# Aronszajn's intermediate Hamiltonians, which keep a few squares of a positive perturbation: one N–S σ bond and one S–O σ bond of thionyl imide with its S–O bond stretched to 2.35 Å

Thionyl imide (HNOS, SMILES N=S=O), with its S–O bond stretched from 1.44 to 2.35 Å. Bond lengths in Å: N–S 1.52. We keep 4 electrons in 4 localized RHF/cc-pVDZ orbitals, and freeze the other 28. Filled in the mean field: 1 = σ(N–S), 2 = σ(S–O). Empty: 3 = σ*(S–O), 4 = σ*(N–S). The exchange integrals (pq|pq) listed below are rounded up, to keep the repulsion positive.

H = Σ h_pq E_pq + ½ Σ (pq|rs) (E_pq E_rs − δ_qr E_ps), where E_pq = a†_p↑ a_q↑ + a†_p↓ a_q↓. It is defined by these rounded integrals, in units of 5 millihartree, with h_pq = h_qp and (pq|rs) = (qp|rs) = (rs|pq). Any others are zero.
h11 = −510, h22 = −352, h33 = −194, h44 = −277, h12 = −23, h13 = 1, h14 = −1, h23 = −37, h24 = 13, h34 = 7
(11|11) = 154, (11|22) = 75, (11|33) = 45, (11|44) = 120, (22|22) = 102, (22|33) = 72, (22|44) = 77, (33|33) = 141, (33|44) = 47, (44|44) = 107
(12|12) = 4, (13|13) = 1, (14|14) = 27, (23|23) = 16, (24|24) = 5, (34|34) = 2
(11|12) = 3, (11|13) = −2, (11|14) = 20, (11|23) = 14, (11|24) = −5, (11|34) = −3, (22|12) = 3, (22|13) = 1, (22|14) = −11, (22|23) = 11, (22|24) = −3, (22|34) = −1, (33|13) = 3, (33|14) = −4, (33|23) = −27, (33|24) = −1, (44|12) = 2, (44|13) = −2, (44|14) = 11, (44|23) = 13, (44|24) = −2, (44|34) = −1
(12|13) = 1, (12|14) = −1, (12|23) = 1, (12|24) = −3, (12|34) = −2, (13|14) = −1, (13|23) = −1, (13|24) = −1, (13|34) = −1, (14|23) = −3, (14|24) = −1, (14|34) = −1, (23|24) = −1, (24|34) = 2

Proved bounds are rounded outwards, and the gaps between them come from the printed numbers. Means, estimates and other approximate numbers below are rounded one at a time, so a list of them can miss its exact total in the last digit, and one that shows as zero may just be small.

Let E be the lowest energy of 4 electrons in a singlet. The plan is to write H = B + V, where B's spectrum is known and V is positive, and then to keep just enough of V. We use the whole space to decide what to keep. But the proof needs V's action on only a few states, so it also works when there are infinitely many, provided that B has only finitely many levels, and no continuum, below E. Write n1 = E_11, T12 = E_12 + E_21 and so on.

## A trial state

H is small enough to diagonalize numerically, so we use the ground state and its energy to choose a short trial state, allowing up to nine configurations and 30 determinants in all. For an upper bound, mix these configurations, where |2↑↓0⟩ means a†_1↑ a†_1↓ a†_2↑ a†_3↓ acting on the vacuum, and so on:
φ1 = |2200⟩
φ2 = |0202⟩
φ3 = |2020⟩
φ4 = |2↑↓0⟩ − |2↓↑0⟩
φ5 = |↑↑↓↓⟩ − 2|↑↓↑↓⟩ + |↑↓↓↑⟩ + |↓↑↑↓⟩ − 2|↓↑↓↑⟩ + |↓↓↑↑⟩
φ6 = |2002⟩
φ7 = |↑↓20⟩ − |↓↑20⟩
φ8 = |↑↓02⟩ − |↓↑02⟩
φ9 = |2↑0↓⟩ − |2↓0↑⟩
The determinant |2200⟩ has the energy −2·510 − 2·352 + 154 + 102 + 4·75 − 2·4 = −1176. By the Slater–Condon rules, the lower triangle of ⟨φi|H + 1176|φj⟩ is
φ1: 0
φ2: 27, 425
φ3: 16, 0, 241
φ4: 2, 0, −74, 174
φ5: −18, −6, −6, 42, 3570
φ6: 5, 4, 2, 4, 12, 289
φ7: 2, 0, −38, −2, −24, 0, 726
φ8: 2, −30, 0, 2, −18, −30, 4, 616
φ9: 2, 2, 0, 0, −12, 4, 2, −50, 244
Take ψ = 200 φ1 − 13 φ2 − 16 φ3 − 9 φ4 + φ5 − 3 φ6 − φ7 − φ8 − 2 φ9. Then ⟨ψ|H + 1176|ψ⟩ = −133444 and ⟨ψ|ψ⟩ = 40620, so E ≤ −1176 − 133444/40620 ≤ −1179.28.

## Choosing the solvable part

Taking V to be the whole repulsion would leave a lowest energy of about −1746, which is far too low. So put only the repulsion of the density's fluctuation into V. That is ½ Σ (pq|rs) δE_pq δE_rs, with each δE measured from its mean in φ1, and an exact Cholesky factorization shows that it is a sum of squares. What it leaves of H is
−812 − 145 n1 − 61.5 n2 − 40 n3 + 46.5 n4 − 13 T12 − 1.5 T13 + 3.5 T14 + 19.5 T23 + 0.5 T34
Squaring a_p ± a_q and its adjoint bounds each ±T_pq by n_p + n_q, by 4 − n_p − n_q, and so by 2. Use the first if φ1 has fewer than two electrons in p and q, the second if it has more, and otherwise 2. Putting those squares into V too leaves
B = −913 − 132 n1 − 48.5 n2 − 40.5 n3 + 46 n4

From here on, measure energies from −1176, so that the upper bound from ψ is −3.28. With the occupations written in a row, the lowest of B's 20 singlet levels are
−98 for 2200, −90 for 2110, −82 for 2020, −6.5 for 1210, −3.5 for 2101, 1.5 for 1120, 4.5 for 2011, 80 for 1201
Each square that we keep will have rank one, so adding it to B can lift only one level past a given energy. So a tight bound needs a square for each level of B below E. If no level lies between E and the energy of ψ, that is five squares.

## Keeping one square

Since V = H − B is positive, the Cauchy–Schwarz inequality gives V ≥ V|ψ⟩⟨ψ|V/⟨ψ|V|ψ⟩. More generally, for several states u,
V ≥ Σ V|u_j⟩ (S⁻¹)_jk ⟨u_k|V, with S_jk = ⟨u_j|V|u_k⟩,
because the difference is (1 − R)† V (1 − R), for R = Σ |u_j⟩ (S⁻¹)_jk ⟨u_k|V. Call B plus the right-hand side H′. It acts on each u just as H does, so it is best to start with a good trial state.
For the normalized ψ, V has a mean of about 93.0, and Vψ has a length of about 95.9, with 96% of its weight on 2200 and 2.8% on 0202, leaving out any smaller parts.

The lowest levels of H′ are now about −90.03, −82.09 and −6.81. In its lowest state, the part of V that has been left out has a mean of about 176.42.

## The second square

Let w be the lowest state of H′, normalized, and V′ the part of V that is left out. Adding a state χ to the u raises the energy of w by ⟨χ|V′|w⟩²/⟨χ|V′|χ⟩, but the lowest level can't rise past the present second one. For each new square, we evaluate that formula for every configuration of up to six determinants that the u don't already span. The leading candidates are those in the top three, either by that formula or by their weight in w. Here are the leading candidates out of 20 configurations, with computed values.

|2200⟩: weight 0.004 in w, raises its energy by 17.20, new lowest level −89.31
|2↑↓0⟩ − |2↓↑0⟩: weight 0.996 in w, raises its energy by 176.39, new lowest level −82.78
|2020⟩: weight 0.000 in w, raises its energy by 7.68, new lowest level −89.85

Take χ1 = |2↑↓0⟩ − |2↓↑0⟩. For the normalized χ1, V has a mean of about 177.0, and Vχ1 has a length of about 187.5, with 89% of its weight on 2110, 7.8% on 2020 and 2.1% on 0112, leaving out any smaller parts.

The lowest levels of H′ are now about −82.78, −7.70 and −3.89. In its lowest state, the part of V that has been left out has a mean of about 282.20.

## The third square

|2200⟩: weight 0.009 in w, raises its energy by 198.74, new lowest level −8.49
|2020⟩: weight 0.905 in w, raises its energy by 282.20, new lowest level −8.12
|↑2↓0⟩ − |↓2↑0⟩: weight 0.000 in w, raises its energy by 0.03, new lowest level −82.78
|↑↓20⟩ − |↓↑20⟩: weight 0.000 in w, raises its energy by 1.84, new lowest level −82.44

Take χ2 = |2020⟩. For the normalized χ2, V has a mean of about 323.0, and Vχ2 has a length of about 330.3, with 96% of its weight on 2020 and 2.5% on 2110, leaving out any smaller parts.

The lowest levels of H′ are now about −8.12, −3.89 and −3.21. In its lowest state, the part of V that has been left out has a mean of about 171.29.

## The fourth square

|2200⟩: weight 0.050 in w, raises its energy by 0.00, new lowest level −8.12
|20↑↓⟩ − |20↓↑⟩: weight 0.003 in w, raises its energy by 0.90, new lowest level −8.06
|↑2↓0⟩ − |↓2↑0⟩: weight 0.895 in w, raises its energy by 167.30, new lowest level −4.22
|↑↓20⟩ − |↓↑20⟩: weight 0.010 in w, raises its energy by 0.05, new lowest level −8.12
|02↑↓⟩ − |02↓↑⟩: weight 0.000 in w, raises its energy by 2.01, new lowest level −7.35

Take χ3 = |↑2↓0⟩ − |↓2↑0⟩. For the normalized χ3, V has a mean of about 196.5, and Vχ3 has a length of about 203.2, with 94% of its weight on 1210, 4.1% on 1120 and 1.5% on 0211, leaving out any smaller parts.

The lowest levels of H′ are now about −4.22, −3.35 and −0.02. In its lowest state, the part of V that has been left out has a mean of about 50.41.

## The fifth square

|2200⟩: weight 0.705 in w, raises its energy by 0.03, new lowest level −4.22
|2↑0↓⟩ − |2↓0↑⟩: weight 0.179 in w, raises its energy by 24.28, new lowest level −4.05
|20↑↓⟩ − |20↓↑⟩: weight 0.025 in w, raises its energy by 5.57, new lowest level −3.98
|↑↓20⟩ − |↓↑20⟩: weight 0.064 in w, raises its energy by 21.10, new lowest level −3.98

Take χ4 = |2↑0↓⟩ − |2↓0↑⟩, which raises the energy of w the most, since we choose by that while the second level is below the upper bound. For the normalized χ4, V has a mean of about 125.5, and Vχ4 has a length of about 128.8, with 95% of its weight on 2101 and 3.8% on 1102, leaving out any smaller parts.

The lowest levels of H′ are now about −4.05, −0.02 and 4.68. In its lowest state, the part of V that has been left out has a mean of about 34.59.

## The sixth square

|2200⟩: weight 0.849 in w, raises its energy by 0.67, new lowest level −3.87
|20↑↓⟩ − |20↓↑⟩: weight 0.031 in w, raises its energy by 6.04, new lowest level −3.78
|↑↓20⟩ − |↓↑20⟩: weight 0.085 in w, raises its energy by 28.61, new lowest level −3.70

Take χ5 = |↑↓20⟩ − |↓↑20⟩. For the normalized χ5, V has a mean of about 361.5, and Vχ5 has a length of about 366.6, with 97% of its weight on 1120, leaving out any smaller parts.

The lowest levels of H′ are now about −3.70, 4.68 and 62.30. In its lowest state, the part of V that has been left out has a mean of about 6.31.

## The seventh square

|2200⟩: weight 0.949 in w, raises its energy by 0.00, new lowest level −3.70
|20↑↓⟩ − |20↓↑⟩: weight 0.032 in w, raises its energy by 6.01, new lowest level −3.44
|↑02↓⟩ − |↓02↑⟩: weight 0.000 in w, raises its energy by 0.11, new lowest level −3.68
|↑0↓2⟩ − |↓0↑2⟩: weight 0.000 in w, raises its energy by 0.13, new lowest level −3.65
|0202⟩: weight 0.004 in w, raises its energy by 0.01, new lowest level −3.70

Take χ6 = |20↑↓⟩ − |20↓↑⟩. For the normalized χ6, V has a mean of about 185.5, and Vχ6 has a length of about 189.4, with 96% of its weight on 2011, 2.2% on 1012 and 1.6% on 1111, leaving out any smaller parts.

The lowest levels of H′ are now about −3.44, 62.28 and 78.00. In its lowest state, the part of V that has been left out has a mean of about 0.30.
The lowest level is now within about 12% of the upper bound, which is our rule for stopping.

## Proving the bound

Completing squares in two different orders shows that the number of levels of H′ below L is the number of levels of B below L, less the number of negative eigenvalues of the Weinstein–Aronszajn matrix
W_jk = S_jk + ⟨u_j|V (B − L)⁻¹ V|u_k⟩.
Take L = −3.45, which has five levels of B below it. With the states as written, and not normalized, the lower triangle of W is about
ψ: −103762
χ1: 1150, −576
χ2: −1257, 399, −887
χ3: 20373, −1981, −164, −24241
χ4: 260309, 1.75, −5.33, 21.4, −629741
χ5: 25018, −586, −2633, 780, −4876, 52388
χ6: 358, 113, 109, −292, −24860, −865, 8046
Gaussian elimination in exact arithmetic, on the unrounded matrix, gives pivots of about −103762, −564, −609, −10524, 235214, 27736 and −332, of which five are negative. So H′ has no level below L, and E ≥ −1176 − 3.45 = −1179.45.

## Result

So −1179.45 ≤ E ≤ −1179.28 is proved for this Hamiltonian. The window is 0.17 wide (about 0.85 millihartree), against the 3.28 by which the upper bound lies below the mean-field determinant. Diagonalizing in floating point gives E ≈ −1179.36, which isn't part of the proof.

# The same method for 4 electrons in 4 orbitals of thionyl imide with its S–O bond stretched to 3.40 Å

Thionyl imide (HNOS, SMILES N=S=O), with its S–O bond stretched from 1.44 to 3.40 Å. Bond lengths in Å: N–S 1.52. We keep 4 electrons in 4 localized RHF/cc-pVDZ orbitals, and freeze the other 28. Filled in the mean field: 1 = σ(N–S), 2 = p(S). Empty: 3 = p(O), 4 = σ*(N–S). The exchange integrals (pq|pq) listed below are rounded up, to keep the repulsion positive.

H = Σ h_pq E_pq + ½ Σ (pq|rs) (E_pq E_rs − δ_qr E_ps), where E_pq = a†_p↑ a_q↑ + a†_p↓ a_q↓. It is defined by these rounded integrals, in millihartree, with h_pq = h_qp and (pq|rs) = (qp|rs) = (rs|pq). Any others are zero.
h11 = −2563, h22 = −1653, h33 = −578, h44 = −1390, h12 = −4, h13 = 3, h14 = −3, h23 = −72, h24 = −3, h34 = 7
(11|11) = 772, (11|22) = 399, (11|33) = 143, (11|44) = 599, (22|22) = 474, (22|33) = 173, (22|44) = 400, (33|33) = 795, (33|44) = 150, (44|44) = 534
(12|12) = 19, (13|13) = 1, (14|14) = 135, (23|23) = 6, (24|24) = 25, (34|34) = 1
(11|12) = 1, (11|13) = −2, (11|14) = 100, (11|23) = 23, (11|24) = 2, (11|34) = −2, (22|12) = 1, (22|13) = −1, (22|14) = −58, (22|23) = 27, (22|24) = −1, (33|12) = 4, (33|13) = 3, (33|14) = −9, (33|23) = −44, (33|24) = −3, (33|34) = 1, (44|12) = 1, (44|13) = −2, (44|14) = 58, (44|23) = 23, (44|24) = 1, (44|34) = −1
(12|13) = 2, (12|14) = 1, (12|24) = −19, (12|34) = −2, (13|14) = −1, (13|24) = −2, (14|23) = −5, (14|24) = 1, (14|34) = −1, (24|34) = 3

Let E be the lowest energy of 4 electrons in a singlet.

## A trial state

H is small enough to diagonalize numerically, so we use the ground state and its energy to choose a short trial state, allowing up to nine configurations and 30 determinants in all. For an upper bound, mix these configurations, where |2200⟩ means a†_1↑ a†_1↓ a†_2↑ a†_2↓ acting on the vacuum, and so on:
φ1 = |2200⟩
φ2 = |0202⟩
φ3 = |2002⟩
The determinant |2200⟩ has the energy −2·2563 − 2·1653 + 772 + 474 + 4·399 − 2·19 = −5628. By the Slater–Condon rules, the lower triangle of ⟨φi|H + 5628|φj⟩ is
φ1: 0
φ2: 135, 2100
φ3: 25, 19, 1154
Take ψ = 50 φ1 − 3 φ2 − φ3. Then ⟨ψ|H + 5628|ψ⟩ = −22832 and ⟨ψ|ψ⟩ = 2510, so E ≤ −5628 − 22832/2510 ≤ −5637.0.

## Choosing the solvable part

Taking V to be the whole repulsion would leave a lowest energy of about −8442, which is far too low. So put only the repulsion of the density's fluctuation into V. That is ½ Σ (pq|rs) δE_pq δE_rs, with each δE measured from its mean in φ1, and an exact Cholesky factorization shows that it is a sum of squares. What it leaves of H is
−4088 − 684.5 n1 − 169 n2 − 347.5 n3 + 260.5 n4 − 1.5 T12 − 3 T13 + 11.5 T14 + 34 T23 − 1.5 T24 + 3.5 T34
Squaring a_p ± a_q and its adjoint bounds each ±T_pq by n_p + n_q, by 4 − n_p − n_q, and so by 2. Use the first if φ1 has fewer than two electrons in p and q, the second if it has more, and otherwise 2. Putting those squares into V too leaves
B = −4194 − 683 n1 − 167.5 n2 − 351 n3 + 257 n4

From here on, measure energies from −5628, so that the upper bound from ψ is −9.0. With the occupations written in a row, the lowest of B's 20 singlet levels are
−634 for 2020, −450.5 for 2110, −267 for 2200, −118.5 for 1120, −26 for 2011, 65 for 1210, 157.5 for 2101, 306 for 1021
Each square that we keep will have rank one, so adding it to B can lift only one level past a given energy. So a tight bound needs a square for each level of B below E. If no level lies between E and the energy of ψ, that is five squares.

## Keeping one square

For the normalized ψ, V has a mean of about 251, and Vψ has a length of about 279, with 85% of its weight on 2200 and 14% on 0202, leaving out any smaller parts.

The lowest levels of H′ are now about −633.9, −450.5 and −118.5. In its lowest state, the part of V that has been left out has a mean of about 2116.6.

## The second square

Here are the leading candidates out of 20 configurations, with computed values.

|2200⟩: weight 0.000 in w, raises its energy by 0.0, new lowest level −633.9
|2↑↓0⟩ − |2↓↑0⟩: weight 0.000 in w, raises its energy by 14.0, new lowest level −631.2
|2020⟩: weight 1.000 in w, raises its energy by 2116.6, new lowest level −451.0
|0202⟩: weight 0.000 in w, raises its energy by 0.0, new lowest level −633.9
|0022⟩: weight 0.000 in w, raises its energy by 7.7, new lowest level −630.5

Take χ1 = |2020⟩. For the normalized χ1, V has a mean of about 2117, and Vχ1 has a length of about 2127, with 99% of its weight on 2020, leaving out any smaller parts.

The lowest levels of H′ are now about −451.0, −118.5 and −26.0. In its lowest state, the part of V that has been left out has a mean of about 729.6.

## The third square

|2200⟩: weight 0.000 in w, raises its energy by 0.0, new lowest level −451.0
|2↑↓0⟩ − |2↓↑0⟩: weight 0.997 in w, raises its energy by 729.6, new lowest level −118.5
|↑↓↑↓⟩ − |↑↓↓↑⟩ − |↓↑↑↓⟩ + |↓↑↓↑⟩: weight 0.000 in w, raises its energy by 3.0, new lowest level −449.3
|↑02↓⟩ − |↓02↑⟩: weight 0.000 in w, raises its energy by 0.0, new lowest level −451.0
|0↑↓2⟩ − |0↓↑2⟩: weight 0.000 in w, raises its energy by 18.7, new lowest level −438.8

Take χ2 = |2↑↓0⟩ − |2↓↑0⟩. For the normalized χ2, V has a mean of about 737, and Vχ2 has a length of about 758, with 94% of its weight on 2110, 3.2% on 0112 and 1.8% on 2020, leaving out any smaller parts.

The lowest levels of H′ are now about −118.5, −26.0 and −9.4. In its lowest state, the part of V that has been left out has a mean of about 2212.3.

## The fourth square

|2200⟩: weight 0.000 in w, raises its energy by 0.0, new lowest level −118.5
|↑2↓0⟩ − |↓2↑0⟩: weight 0.000 in w, raises its energy by 5.7, new lowest level −117.5
|↑↓20⟩ − |↓↑20⟩: weight 1.000 in w, raises its energy by 2212.3, new lowest level −26.0
|↑02↓⟩ − |↓02↑⟩: weight 0.000 in w, raises its energy by 0.0, new lowest level −118.5
|0↑2↓⟩ − |0↓2↑⟩: weight 0.000 in w, raises its energy by 3.9, new lowest level −117.4

Take χ3 = |↑↓20⟩ − |↓↑20⟩. For the normalized χ3, V has a mean of about 2213, and Vχ3 has a length of about 2216, with 99.7% of its weight on 1120, leaving out any smaller parts.

The lowest levels of H′ are now about −26.0, −9.4 and 64.8. In its lowest state, the part of V that has been left out has a mean of about 830.8.

## The fifth square

|2200⟩: weight 0.000 in w, raises its energy by 0.0, new lowest level −26.0
|20↑↓⟩ − |20↓↑⟩: weight 1.000 in w, raises its energy by 830.8, new lowest level −9.4
|↑2↓0⟩ − |↓2↑0⟩: weight 0.000 in w, raises its energy by 0.4, new lowest level −26.0
|↑02↓⟩ − |↓02↑⟩: weight 0.000 in w, raises its energy by 0.0, new lowest level −26.0
|↑0↓2⟩ − |↓0↑2⟩: weight 0.000 in w, raises its energy by 25.6, new lowest level −12.6

Take χ4 = |20↑↓⟩ − |20↓↑⟩. For the normalized χ4, V has a mean of about 831, and Vχ4 has a length of about 844, with 97% of its weight on 2011 and 3.0% on 1012, leaving out any smaller parts.

The lowest levels of H′ are now about −9.4, 64.8 and 157.4. In its lowest state, the part of V that has been left out has a mean of about 0.6.
The lowest level is now within about 12% of the upper bound, which is our rule for stopping.

## Proving the bound

Take L = −9.4, which has five levels of B below it. With the states as written, and not normalized, the lower triangle of W is about
ψ: −328
χ1: −1025, −5030
χ2: 171, 581, −980
χ3: −85.5, −229, 122, −85157
χ4: 270, −527, 306, 315, −81482
Gaussian elimination in exact arithmetic, on the unrounded matrix, gives pivots of about −328, −1829, −889, −85127 and −80039, of which five are negative. So H′ has no level below L, and E ≥ −5628 − 9.4 = −5637.4.

## Result

So −5637.4 ≤ E ≤ −5637.0 is proved for this Hamiltonian. The window is 0.4 millihartree wide, against the 9 by which the upper bound lies below the mean-field determinant. Diagonalizing in floating point gives E ≈ −5637.2, which isn't part of the proof.